A lower bound from overlapping impurity models for a 10-site piece of the triangular lattice in the Hubbard model

The sites, with one orbital each, lie on a triangular grid:

 1   2   3   4
           5   6
     7   8   9
      10

The 14 nearest-neighbour bonds are 1–2–3–4–5–6, 7–8–9, 3–5, 4–6, 5–8, 5–9, 6–9, 7–10 and 8–10. The Hamiltonian is H = −t Σ hᵢⱼ + U Σ nᵢ↑nᵢ↓, where hᵢⱼ = Σσ (c†ᵢσ cⱼσ + h.c.) hops along a bond. Here t = 1 and U = 2, so energies are in units of t.

We bound E₀, the lowest energy of this finite lattice model with 10 electrons, by writing H as small impurity models plus free electrons.

Bounds are rounded outwards (lower ones down, upper ones up). Gaps and their percentages come from the printed numbers.

The one-electron levels are −3.350, −1.984, −1.329, −0.507, 0.160, 0.839, 1, 1.539, 1.566 and 2.066, so 10 free electrons close a shell below a gap of 0.679. The best determinant found, which breaks spin symmetry with |n↑ − n↓| up to 0.32, gives −8.925 and a Lanczos vector of spin 0 over 63,504 determinants gives E₀ ≤ −9.578. The difference, 0.653, serves as the correlation energy.

Let P be the spin-summed density matrix of free electrons at a temperature τ. For τ = 0.5, the best of seven tried for single sites, the chemical potential is 0.31 and the occupations, each rounded from its full value, are over 1.99, 1.98, 1.93, 1.67, 1.15, 0.51, 0.40, 0.16, 0.15 and 0.06. In P, site i is tied to just one other orbital, its bath fᵢ ∝ Σ Pᵢⱼcⱼ over j ≠ i. Since 2n↑n↓ = (n − 1)² + (n − 1), we take from H, for each site, the two-orbital piece (nᵢ − 1)² − vΣσ(c†ᵢσfᵢσ + h.c.) + a(nᵢ − 1) + b(Σσ f†ᵢσfᵢσ − 1), with fᵢ normalized. What remains has no interaction, and the lowest energies of all the parts add up to a lower bound, although the fᵢ overlap. A piece's lowest energy is taken over all electron numbers. Below, fᵢ is row i of 100P, rounded and without its smallest entries, for the first of the equivalent sites; v, a and b are tuned; and the slack is the piece's mean in the symmetry-averaged trial state less its bound.

sites | fᵢ ∝ | v | a | b | energy ≥ | slack
1 | 64c₂ − 7c₃ − 7c₄ − 6c₅ + 6c₆ + 5c₉ | 0.32 | −0.55 | −0.19 | −0.3318 | 0.051
2 | 64c₁ + 50c₃ − 9c₆ − 7c₄ − 3c₅ | 0.59 | −0.54 | −0.4 | −0.7850 | 0.052
3 | 50c₂ + 46c₄ + 39c₅ − 18c₉ − 16c₆ − 7c₁ | 0.43 | −0.39 | −0.29 | −0.4965 | 0.086
4 | 46c₃ + 43c₆ + 38c₅ − 20c₉ − 16c₈ − 7c₁ − 7c₂ + 3c₇ + 3c₁₀ | 0.46 | −0.35 | −0.36 | −0.5472 | 0.072
5 | 41c₉ + 39c₃ + 38c₄ + 36c₈ + 32c₆ − 7c₇ − 7c₁₀ − 6c₁ − 3c₂ | 0.73 | −0.27 | −0.8 | −1.0925 | 0.065
6 | 43c₄ + 43c₉ + 32c₅ − 16c₃ − 10c₈ − 9c₂ + 6c₁ − 5c₇ − 5c₁₀ | 0.4 | −0.46 | −0.29 | −0.4514 | 0.080
7, 10 | 58c₁₀ + 44c₈ − 12c₉ − 7c₅ − 5c₆ + 3c₄ | 0.49 | −0.27 | −0.42 | −0.6041 | 0.051
8 | 44c₇ + 44c₉ + 44c₁₀ + 36c₅ − 16c₄ − 10c₆ | 0.62 | −0.32 | −0.6 | −0.8511 | 0.068
9 | 44c₈ + 43c₆ + 41c₅ − 20c₄ − 18c₃ − 12c₇ − 12c₁₀ + 5c₁ | 0.43 | −0.16 | −0.14 | −0.4949 | 0.081

The 10 pieces add up to at least −6.2586. H's one-body matrix less theirs has eigenvalues e = −0.725, 0.228, 0.646, 0.761, 0.763, 0.765, 0.766, 1.197, 1.293 and 1.796, and the remainder is Σ e(n − 1) over those orbitals. With 10 electrons Σ e(n − 1) is at least −4.145, so E₀ ≥ −4.145 − 6.2586 = −10.4036. The 10 pieces' slacks add up to 0.657, which is 80% of the 0.8256 between this and the upper bound. The pieces take so much hopping that the gap at the Fermi level shrinks from 0.679 to almost nothing in the remainder.

With P unrounded, τ sets how far the baths reach. A piece can also be a bond with its baths (orthogonalized to it and each other), any one-body terms and tuned shares of U. Each bound is found and verified in about 0.2 s for sites and 1.7 s for bonds, and gaps are shares of the correlation energy.

τ | neighbours' share of Σ Pᵢⱼ², i ≠ j | E₀ ≥ from 10 sites | gap | E₀ ≥ from 14 bonds | gap
0.1 | 81% | −11.040 | 224% | −9.914 | 51%
0.2 | 85% | −10.772 | 183% | −9.914 | 51%
0.3 | 88% | −10.550 | 149% | −9.912 | 51%
0.5 | 93% | −10.383 | 123% | −9.910 | 51%
0.7 | 96% | −10.385 | 124% | −9.909 | 51%
1 | 98% | −10.416 | 128% | −9.915 | 52%
2 | 99.7% | −10.504 | 142% | −9.972 | 60%

Without baths, the bounds and gaps are −13.563 (610%) for sites, −12.467 (442%) for bonds, −10.706 (173%) for triples and −10.135 (85%) for connected sets of four. At best, −9.909 ≤ E₀ ≤ −9.578. At other U, the best of those temperatures give:

U | best determinant | E₀ ≤ | τ | E₀ ≥ from sites | gap | τ | E₀ ≥ from bonds | gap
0.5 | −12.7397 | −12.7811 | 0.1 | −12.9001 | 287% | 0.1 | −12.8043 | 56%
1 | −11.464 | −11.629 | 0.3 | −11.963 | 202% | 0.1 | −11.718 | 54%
4 | −5.115 | −6.467 | 1 | −8.160 | 125% | 1 | −7.182 | 53%
8 | −2.708 | −3.613 | 2 | −5.653 | 225% | 2 | −4.368 | 83%